Building a superpotential for a Coulomb-plus-square-root potential for bottomonium, one function at a time

In the continuum in three dimensions, H = −0.2∇² + V(r), in GeV and GeV⁻¹, for two quarks of mass 5, with V(r) = −0.35/r + 0.7√r. Bound the lowest level E with ℓ = 0 and with ℓ = 1 by factorizing H. Errors are relative to the kinetic energy.

Bounds are rounded outwards (lower ones down, upper ones up). Errors come from the printed numbers, unless stated otherwise.

For ℓ = 0 and any φ(r), let A = d/dr − 1/r + φ. On reduced radial functions H = 0.2A†A + L, where L = V + 0.2(φ′ + 2φ/r − φ²), so E ≥ inf L (Barta), as A†A ≥ 0. If the solution of Au = 0 has a finite norm and energy, it gives the upper bound ⟨L⟩. Maximizing inf L is a convex problem. Of 28 candidate terms, each step adds the one that does best and can be rounded and proved in interval arithmetic, with near ties going to the shorter formula. A few of the others, picked by rank, are compared with it, using unrounded and uncertified optima. The tables give each step's bounds, L at a few radii, and the time to round and prove the lower bound. Errors are measured from the middle of the node count's interval.

1. Alone, a constant leaves an error of 22%. Using 1/(2 + r) instead would make it 2.1 times as large, and using e^(−0.5r) instead would make it 2.5 times as large. With φ = 1.4, L = 0.21/r − 0.392 + 0.7√r ≥ 0.493, tightest at r ≈ 0.71. Here u = r exp(−1.4r).
2. Adding e^(−0.5r) removes 96% of the error. That gain would be about as large with 1/(2 + r), 78% with r e^(−0.25r²) and under 1% with 1/r. With φ = 2.26 − 1.302e^(−0.5r), L = 0.554/r − 1.02152 + 0.7√r − 0.5208e^(−0.5r)/r + 1.307208e^(−0.5r) − 0.3390408e^(−r) ≥ 0.5826, tightest at r ≈ 0.47 and 1.6. Here u = r exp(−2.26r − 2.604e^(−0.5r)).
3. Adding r e^(−2r) removes 77% of the error. That gain would be 93% as large with e^(−5r), 41% with r e^(−r²) and under 1% with 1/r. With φ = 2.275 − 1.38e^(−0.5r) + 0.193r e^(−2r), L = 0.56/r − 1.035125 + 0.7√r − 0.552e^(−0.5r)/r + 1.3938e^(−0.5r) − 0.38088e^(−r) + 0.1158e^(−2r) − 0.25283r e^(−2r) + 0.106536r e^(−2.5r) − 0.0074498r²e^(−4r) ≥ 0.58536, tightest at r ≈ 1.2.
4. Adding r/√(0.25 + r²) removes 72% of the error. That gain would be 82% as large with r e^(−0.25r²). With φ = 2.4 − 1.519e^(−0.5r) + 0.379r e^(−2r) − 0.07284r/√(0.25 + r²), φ′ = 0.7595e^(−0.5r) + 0.379(1 − 2r)e^(−2r) − 0.14568/(1 + 4r²)^(3/2) and L ≥ 0.58594, tightest at r ≈ 0.72 and 1.7.

A validated node count gives 0.58616738 < E < 0.58616739, with a kinetic energy near 0.418.
step | lower | error | upper | error | L(0.1) | L(0.48) | L(0.9) | L(1.5) | L(3) | time
1 | 0.493 | 22% | 0.598 | 2.8% | 1.929 | 0.530 | 0.505 | 0.605 | 0.890 | 5 ms
2 | 0.5826 | 0.85% | 0.586196 | 0.0068% | 0.7225 | 0.5826 | 0.5848 | 0.5830 | 0.6116 | 20 ms
3 | 0.58536 | 0.19% | 0.586179 | 0.0028% | 0.5990 | 0.58564 | 0.58544 | 0.58570 | 0.6135 | 60 ms
4 | 0.58594 | 0.054% | 0.5861700 | 0.00063% | 0.58645 | 0.58600 | 0.58600 | 0.58603 | 0.6006 | 0.1 s

Refitting without one term multiplies the final unrounded error by 62 (a constant), 35 (e^(−0.5r)), 6.8 (r e^(−2r)) and 3.5 (r/√(0.25 + r²)). At step 4 the dual optimum (uncertified), the lowest-energy distribution that these terms can't rule out, puts probabilities 0.030, 0.055, 0.606 and 0.309 at r ≈ 0.148, 0.282, 0.710 and 1.72. Its ⟨r⟩ ≈ 0.982 and ⟨V⟩ ≈ 0.169 compare with the true 0.979 and 0.168.

For ℓ = 1, L = V + 0.2(φ′ + 4φ/r − φ²).

1. Alone, a constant leaves an error of 19%. Using 1/(5 + r) instead would make it 1.6 times as large, and using e^(−0.2r) instead would make it 1.8 times as large. With φ = 1.3, L = 0.69/r − 0.338 + 0.7√r ≥ 0.978, tightest at r ≈ 1.6. Here u = r² exp(−1.3r).
2. Adding 1/(5 + r) removes 98% of the error. That gain would be 97% as large with r/(25 + r²). With φ = 3.4 − 14.166/(5 + r), L = 2.37/r − 2.312 + 0.7√r − 11.3328/(r(5 + r)) + 19.26576/(5 + r) − 37.3019112/(5 + r)² ≥ 1.0435, tightest at r ≈ 1.2 and 3.0. Here u = r² (5 + r)^(14.166) exp(−3.4r).
3. Adding r e^(−r) removes 83% of the error. That gain would be 95% as large with e^(−2r). With φ = 3.474 − 14.94/(5 + r) + 0.1243r e^(−r), L = 2.4292/r − 2.4137352 + 0.7√r − 11.952/(r(5 + r)) + 20.760624/(5 + r) − 41.65272/(5 + r)² + 0.1243e^(−r) − 0.19758728r e^(−r) + 0.7428168r e^(−r)/(5 + r) − 0.003090098r²e^(−2r) ≥ 1.04467, tightest at r ≈ 0.87 and 2.2.

A validated node count gives 1.044908412 < E < 1.044908414, with a kinetic energy near 0.345.
step | lower | error | upper | error | L(0.5) | L(1.1) | L(1.7) | L(2.5) | L(4) | time
1 | 0.978 | 19% | 1.058 | 3.8% | 1.537 | 1.023 | 0.981 | 1.045 | 1.234 | 5 ms
2 | 1.0435 | 0.41% | 1.044921 | 0.0036% | 1.0717 | 1.0436 | 1.0444 | 1.0440 | 1.0458 | 20 ms
3 | 1.04467 | 0.069% | 1.04490904 | 0.00018% | 1.04731 | 1.04476 | 1.04475 | 1.04474 | 1.04790 | 60 ms

At step 3 the dual optimum (uncertified), the lowest-energy distribution that these terms can't rule out, puts probabilities 0.27 and 0.73 at r ≈ 0.868 and 2.16. Its ⟨r⟩ ≈ 1.81 and ⟨V⟩ ≈ 0.700 compare with the true 1.82 and 0.700.

These factorizations alone put the excitation energy between 0.45850 and 0.45897.